Ground state of 22 particles with the Yukawa repulsion exp(−3r)/r in a 2D harmonic trap

22 identical classical particles move in 2 dimensions, each with the energy U = ρ²/2 at distance ρ from the centre. Each of the 231 pairs adds v = exp(−3r)/r, with r the straight-line distance. Enclose the lowest energy E₀ over all configurations.

Bounds are rounded outwards (lower ones down, upper ones up). Gaps come from the printed bounds, and shares of the gap are rounded so that they add up.

The tangent in r² at r = 1.3 gives v ≥ 0.053718 − 0.022573r² (rounded outwards). As Σ_pairs r² ≤ 22 Σρ², each particle is left with U − 0.496606ρ² ≥ 0, and E₀ ≥ 12.4. A regular 22-gon at ρ = 1.45 has the distances 0.413, 0.817, 1.205, 1.568, 1.899, 2.192, 2.44, 2.638, 2.783, 2.87, 2.9. Unrounded, they give v = 0.702, 0.106, 0.0224, 0.00578, 0.00177, 0.000636, 0.000272, 0.000139, 8.52×10⁻⁵, 6.34×10⁻⁵, 5.74×10⁻⁵, with U = 1.0513, so E₀ ≤ 41.6.

The best of 600 numerical descents (2 mirror lines), with its particles grouped by ρ, and with distances and energies from the unrounded positions:
particles | ρ | azimuths φ (°) | nearest r | ΣU | Σv within
2 | 0.287 | 75 255 | 0.573 | 0.0822 | 0.3123
2 | 0.673 | 165 345 | 0.627 | 0.4525 | 0.0131
6 | 0.86 to 0.92 | 31 75 119 211 255 299 | 0.63 | 2.3393 | 0.9138
12 | 1.4 to 1.55 | 0 29 59 92 122 151 180 209 239 272 302 331 | 0.68 to 0.71 | 13.2874 | 1.6572
Pairs between rows add 0.6100 (1 with 2), 1.3991 (1 with 3), 0.2290 (1 with 4), 1.1275 (2 with 3), 0.6863 (2 with 4), 2.6557 (3 with 4). The total, verified and rounded up, gives E₀ ≤ 25.766.

Let K(x, x′) = Σ_m K_m(ρ, ρ′) cos m(φ − φ′). If each K_m is a positive semidefinite form in a few functions of ρ, then Σ_ij K, with i = j included, is a sum of squares. Subtracting it and sharing the one-body terms among the pairs gives E₀ ≥ 231 min [v − 2K(x, x′) + W(x) + W(x′)] with W = [U − K(x, x)]/21. With functions adapted to the trial configuration above, a semidefinite program picks K at sampled positions, and the minimum is then bounded rigorously on small cells, and far out by the growth of U. Its dual, the relaxed optimum, is a pair distribution that no configuration need have. The table gives its (uncertified) particle count and mean ρ in zones cut midway between the rows above. Gaps are relative to 22a|v′(a)| = 12.6, with a = 0.684 the median nearest distance.
functions for m = 0, 1, … | relaxed optimum | lower bound | gap | seconds
3 2 1 1 1 | 0.22 at 0.13, 6.3 at 0.71, 11.38 at 0.86, 4.1 at 1.59 | 17.50 | 66% | 4.7
5 3 2 2 1 1 1 | 1.95 at 0.35, 3.2 at 0.55, 6.36 at 1.01, 10.49 at 1.35 | 22.11 | 29% | 6.5
6 4 4 3 3 2 2 2 1 1 1 | 1.91 at 0.25, 3.13 at 0.69, 5.04 at 0.89, 11.92 at 1.45 | 25.040 | 5.8% | 7.6
8 6 6 5 5 4 4 3 3 3 2 2 1 1 1 1 | 3.01 at 0.37, 0.52 at 0.74, 7 at 0.9, 11.47 at 1.5 | 25.643 | 0.98% | 11
10 9 8 7 7 7 6 6 5 5 4 4 4 3 3 2 2 2 1 1 1 1 | 2.4 at 0.33, 1.29 at 0.67, 6.63 at 0.89, 11.68 at 1.49 | 25.693 | 0.58% | 25

A harmonic costs nothing on a thin ring where its own sum vanishes. On the trial's largest row, the unrounded angles give Σ_ij cos m(φ − φ′) = 0, 0.1, 0, 0.07, 0, 0.04, 0, 0.33, 0, 2.15, 0, 135.41, 0, 5.75 for m = 1 to 14. Of the best kernel's gap of 0.073 (with shares from unrounded values), 16% is the trial's Σ_ij K, led by m = 4 (4%) and m = 0 (3%). Passing from sampled positions to whole cells loses 50%, and the rest is pairs above the minimum.

The number n of particles with ρ < 1.1875 is 10 in the trial and 10.32 in the best kernel's relaxed optimum. Once n is fixed, pairs with two, one or no particles there can have separate minima. For n = 10 a new kernel gives 45 × 0.1107611 + 120 × 0.1112476 + 66 × 0.1117741 ≥ 25.711. One more kernel is made for n = 0 to 9 together and one for n = 11 to 22 together (80 s in all), and each n takes the best bound from any kernel, the earlier ones included:
n | E, at least
0 to 7 | 25.821
8 | 25.779
9 | 25.736
10 | 25.711
11 | 25.713
12 | 25.725
13 | 25.736
14 | 25.747
15 | 25.758
16 to 22 | 25.769
Bounds above 25.766 rule out all but n = 9 to 15 for a ground state. In all, 25.711 ≤ E₀ ≤ 25.766, a gap of 0.44% against the tangent's 106%.